Anticommutation bounds for Ising bonds with mixed axes in a field on a square pyramid

With Pauli matrices X, Y, Z on 5 sites, H is the sum of
XᵢXⱼ on i–j = 1–2, 2–5
2ZᵢZⱼ on i–j = 2–3, 3–5, 4–5
2YᵢYⱼ on i–j = 1–4, 1–5, 3–4
−Zᵢ on every site
Bound its lowest eigenvalue E₀.

Bounds, including those on the stars' eigenvalues, are rounded outwards (lower ones down, upper ones up). Percentages come from the printed bounds.

The 13 terms alone give E₀ ≥ −7×1 − 6×2 = −19. If strings P anticommute in pairs, (Σ cP)² = Σ c². Split H into such groups, and add up their minima:
  X₁X₂ − Z₁ ≥ −√2
  X₂X₅ + 2Z₃Z₅ + 2Y₁Y₅ ≥ −3
  2Z₂Z₃ + 2Y₃Y₄ ≥ −√8
  2Z₄Z₅ + 2Y₁Y₄ ≥ −√8
  the 4 terms left, one by one, ≥ −4
So E₀ ≥ −√2 − 3 − 2×√8 − 4×1 ≥ −14.072.

Halving some terms between two groups does better:
  0.5X₁X₂ + Y₁Y₄ − Z₁ ≥ −1.5
  0.5X₁X₂ − Z₂ ≥ −√1.25
  0.5X₂X₅ + 2Z₃Z₅ + Y₁Y₅ ≥ −√5.25
  0.5X₂X₅ + 2Z₄Z₅ + Y₁Y₅ ≥ −√5.25
  2Z₂Z₃ + Y₃Y₄ ≥ −√5
  Y₁Y₄ − Z₄ ≥ −√2
  Y₃Y₄ − Z₃ ≥ −√2
  −Z₅ ≥ −1
So E₀ ≥ −1.5 − √1.25 − 2×√5.25 − √5 − 2×√2 − 1 ≥ −13.266.

Or split H into stars, each with the field on a site and half of each of its bonds. Their lowest eigenvalues are at least −2.292 for {1}, −2.237 for {2}, −3.163 for {3}, −2.829 for {4} and −3.202 for {5}, so E₀ ≥ −13.723.

From above, take a stabilizer state with Z₂ = Z₅ = +1 and Z₂Z₃ = Y₁Y₄ = −1. Then Z₃Z₅ = Z₂Z₃·Z₂·Z₅ = −1 and Z₃ = Z₂Z₃·Z₂ = −1 (frustrated). The other 7 terms average 0, as each anticommutes with one of these (X₁X₂ with Z₂, X₂X₅ with Z₂, Z₄Z₅ with Y₁Y₄, Y₁Y₅ with Z₅, Y₃Y₄ with Z₂Z₃, Z₁ with Y₁Y₄, Z₄ with Y₁Y₄). So E₀ ≤ −3×2 − 2×1 + 1 = −7.

Diagonalization certifies −9.30234 ≤ E₀ ≤ −9.30233. Relative to that upper bound, the groups are 43% off, the stars 48% and the stabilizer state 25%. A moment bound minimizes ⟨H⟩ requiring only ⟨O†O⟩ ≥ 0, for O in the span of 1 and:
  the 15 single Paulis (35 moments after symmetry): E₀ ≥ −14.248, 53% off
  the 13 terms, knowing only which anticommute (Lovász): E₀ ≥ −12.958, 39% off
  the terms, with their true products (55 moments): E₀ ≥ −9.974, 7.2% off
  + all strings on a site or bond (210 moments): E₀ ≥ −9.30234, <0.001% off
  + products of touching terms (227 moments, 0.1 s): E₀ ≥ −9.30234, <0.001% off
  + products of any two terms (263 moments, 0.2 s): E₀ ≥ −9.30234, <0.001% off

Uncertified means of each type of term:
term | Lovász | last relaxation | a ground state
XX | −0.277 | −0.314 | −0.314
ZZ | −0.849 | −0.646 | −0.646
YY | −0.507 | −0.628 | −0.628
Z | 0.854 | 0.207 | 0.207